Ising model on the ABC-stacked kagome lattice, with J₁, J₂, Y and h

The infinite ABC-stacked kagome lattice has sites (3,0,0), (1,1,0), (0,1,1), repeated with periods (2,0,1), (0,2,−1) and (−2,2,1), with metric R² = x² + xy + y² + 4z². Each site has a spin σ = ±1, and H = Σ J σᵢσⱼ + Σ Y σᵢσⱼσₖσₗ − Σ h σᵢ, counting each pair once, with couplings labelled by symmetry class. Y acts on every image of the tetrahedron (1,1,0), (−1,2,0), (0,3,0), (0,1,1) (2 per site).

class | R² | example | pairs per site
1 | 3 | (3,0,0) to (1,1,0) | 2
2 | 5 | (1,1,0) to (0,1,1) | 2

Bound the ground-state energy per site, E₀, for (J₁, J₂, Y, h) = (4, −4, −2, 1), (3, 1, 1, 21) and (4, 2, −1, 1).

With spatial averages M = ⟨σ⟩, C = ⟨σᵢσⱼ⟩ and U = ⟨σᵢσⱼσₖσₗ⟩, the energy per site is E = 2J₁C₁ + 2J₂C₂ + 2YU − hM. An inequality that holds in every state of a small cluster can be averaged over all the cluster's symmetry images. That makes it a linear constraint on these moments in any configuration, periodic or not. Below, a, b, c, … are the values on a cluster's sites, in order, and brackets give the classes of their pairs. Each step adds a constraint that the last optimum violates, and minimizes E again. The steps were picked from a wider search, with the final certificate known.

For (4, −4, −2, 1), E = −M + 8C₁ − 8C₂ − 4U. Term by term, E ≥ −21 at the moments (M, C₁, C₂, U) = (1, −1, 1, 1).
On the pair a (3,0,0), b (1,1,0) [in class 1], L₁ = ⟨(1−a)(1−b)⟩ = 1 − 2M + C₁ ≥ 0. It was −2 at the last optimum; now linear programming gives E ≥ −20 at (0, −1, 1, 1).
On the triangle a (1,1,0), b (0,1,1), c (1,2,1) [bc in class 1; ab, ac in 2], ⟨(b+c−a)²⟩ = 3 + 2C₁ − 4C₂ ≥ 1, as the sum is odd, so L₂ = 1 + C₁ − 2C₂ ≥ 0. It was −2; now E ≥ −12 at (0, −1, 0, 1).
On (2,−1,0), (3,0,0), (1,1,0) [all pairs in class 1], (a+b+c)² ≥ 1 gives L₃ = 1 + 3C₁ ≥ 0. It was −2; now E ≥ −29/3 at (1/3, −1/3, 1/3, 1).
On the tetrahedron a (1,1,0), b (−1,2,0), c (0,3,0), d (0,1,1), add these lines, whose means follow the arrows:
  ac + bc → 2C₁
  −(ad + bd) → −2C₂
  −2abcd → −2U
Over 2⁴ states the least sum is −2, so L₄ = 1 + C₁ − C₂ − U ≥ 0. It was −2/3; now E ≥ −7 at (1/3, −1/3, 1/3, 1/3).
On the sites of L₄, add:
  −(c + d) → −2M
  ab + ac + bc → 3C₁
  −(ad + bd) → −2C₂
  −abcd → −U
Over 2⁴ states the least sum is −2, so L₅ = 2 − 2M + 3C₁ − 2C₂ − U ≥ 0. It was −2/3; now E ≥ −20/3 at (0, −1/3, 1/3, 1/3).
The certificate is E + 20/3 = (7/4)L₂ + (5/12)L₃ + (7/2)L₄ + (1/2)L₅, in which no term is negative. From above, a search of periodic cells suggests σ = −1 only where x + y + z ≡ 0 mod 2 (6-site cell). Per cell 8 of 12 and 4 of 12 pairs are antiparallel, which matches the optimum, so E₀ = −20/3.
Relative to the ordering energy (a uniformly random configuration’s energy minus this one’s), 20/3, the gap went 215%, 200%, 80%, 45%, 5.0%, 0, and dropping one constraint reopens it to 35% (L₂), 13% (L₃), 35% (L₄) or 5.0% (L₅). For general couplings the multipliers are (4Y − 4J₂ − h)/4 on L₂, (8J₁ + 4J₂ + 4Y − 3h)/12 on L₃, (−4Y − h)/2 on L₄ and h/2 on L₅. Varying h alone, the proof holds for 0 ≤ h ≤ 8/3. Above 8/3 the structure is beaten by σ = +1 everywhere, with moments (1, 1, 1, 1).

For (3, 1, 1, 21), E = −21M + 6C₁ + 2C₂ + 2U. With L₁ to L₅, E ≥ −19 at (1, 1, −1, −1).
On (1,1,0), (0,1,1) [in class 2], L₆ = ⟨(1−a)(1−b)⟩ = 1 − 2M + C₂ ≥ 0. It was −2; now E ≥ −15 at (1, 1, 1, −1).
On the sites of L₄, add:
  −(ac + bc) → −2C₁
  −(ad + bd) → −2C₂
  2abcd → 2U
Over 2⁴ states the least sum is −2, so L₇ = 1 − C₁ − C₂ + U ≥ 0. It was −2; now E ≥ −25/2 at (1/2, 0, 0, −1).
On a (1,1,0), b (−1,2,0), c (0,3,0), d (0,1,1), e (1,2,1), add:
  de → C₁
  abcd + abce → 2U
Over 2⁵ states the least sum is −1, so L₈ = 1 + C₁ + 2U ≥ 0. It was −1; now E ≥ −61/5 at (3/5, 1/5, 1/5, −3/5).
On the octahedron a (1,1,0), b (−1,2,0), c (0,3,0), d (0,1,1), e (1,2,1), f (−1,3,1), add:
  −(ad + ae + bd + bf + ce + cf) → −6C₂
  2(abcd + abce + abcf + adef + bdef + cdef) → 12U
Over 2⁶ states the least sum is −6, so L₉ = 1 − C₂ + 2U ≥ 0. It was −2/5; now E ≥ −12 at (2/3, 1/3, 1/3, −1/3).
The certificate is E + 12 = 7L₁ + (7/2)L₆ + L₇ + (1/2)L₉. Take σ = −1 only at (1,1,0), with periods (2,2,0), (−2,4,0), (0,2,2) (6-site cell). Per cell 4 of 12 and 4 of 12 pairs are antiparallel, which matches the optimum, so E₀ = −12.
Relative to the ordering energy, 12, the gap went 58%, 25%, 4.2%, 1.7%, 0, and dropping one constraint reopens it to 23% (L₁), 58% (L₆), 8.3% (L₇) or 1.7% (L₉). As M = 2/3 − (1/3)L₁ − (1/6)L₆ − (1/3)L₇ + (1/6)L₉, any configuration within ε of E₀ has 2/3 − (1/3)ε ≤ M ≤ 2/3 + (1/3)ε.

For (4, 2, −1, 1), E = −M + 8C₁ + 4C₂ − 2U. With L₁ to L₉, E ≥ −26/3 at (0, −1/3, −1, 1).
On the sites of L₂, (a+b+c)² ≥ 1 gives L₁₀ = 1 + C₁ + 2C₂ ≥ 0. It was −4/3; now E ≥ −19/3 at (1/3, −1/3, −1/3, 1).
On the sites of L₄, add:
  −(a + b + c + d) → −4M
  ab + ac + bc → 3C₁
  −abcd → −U
Over 2⁴ states the least sum is −2, so L₁₁ = 2 − 4M + 3C₁ − U ≥ 0. It was −4/3; now E ≥ −6 at (0, −1/3, −1/3, 1).
On the sites of L₈, add:
  de → C₁
  −(abcd + abce) → −2U
Over 2⁵ states the least sum is −1, so L₁₂ = 1 + C₁ − 2U ≥ 0. It was −4/3; now E ≥ −29/6 at (1/6, −1/3, −1/3, 1/3).
On the sites of L₈, add:
  −(b + c + d + e) − 2a → −6M
  ab + ac + de → 3C₁
  ad + ae → 2C₂
  −(abcd + abce) → −2U
Over 2⁵ states the least sum is −3, so L₁₃ = 3 − 6M + 3C₁ + 2C₂ − 2U ≥ 0. It was −1/3; now E ≥ −43/9 at (1/9, −1/3, −1/3, 1/3).
On the sites of L₉, add:
  −2(a + b + c + d + e + f) → −12M
  2(ab + ac + bc + de + df + ef) → 12C₁
  −(abcd + abce + abcf + adef + bdef + cdef) → −6U
Over 2⁶ states the least sum is −6, so L₁₄ = 1 − 2M + 2C₁ − U ≥ 0. It was −2/9; now E ≥ −14/3 at (0, −1/3, −1/3, 1/3).
The certificate is E + 14/3 = (17/12)L₃ + 2L₁₀ + (3/4)L₁₂ + (1/2)L₁₄. Take σ = −1 only at (1,1,0), (0,3,0), (0,1,1), with periods (2,2,0), (−2,4,0), (0,2,2) (6-site cell). Per cell 8 of 12 and 8 of 12 pairs are antiparallel, which matches the optimum, so E₀ = −14/3.
Relative to the ordering energy, 14/3, the gap went 86%, 36%, 29%, 3.6%, 2.4%, 0, and dropping one constraint reopens it to 61% (L₃), 55% (L₁₀), 21% (L₁₂) or 2.4% (L₁₄). The simpler choice of σ = −1 only where x ≡ 0 mod 2 (3-site cell) has moments (1/3, −1/3, −1/3, −1/3), so the certificate's nonzero term is L₁₂ = 4/3, and it lies (3/4)·(4/3) = 1 above the lower bound.

The searches whose results were kept took 0.6 s.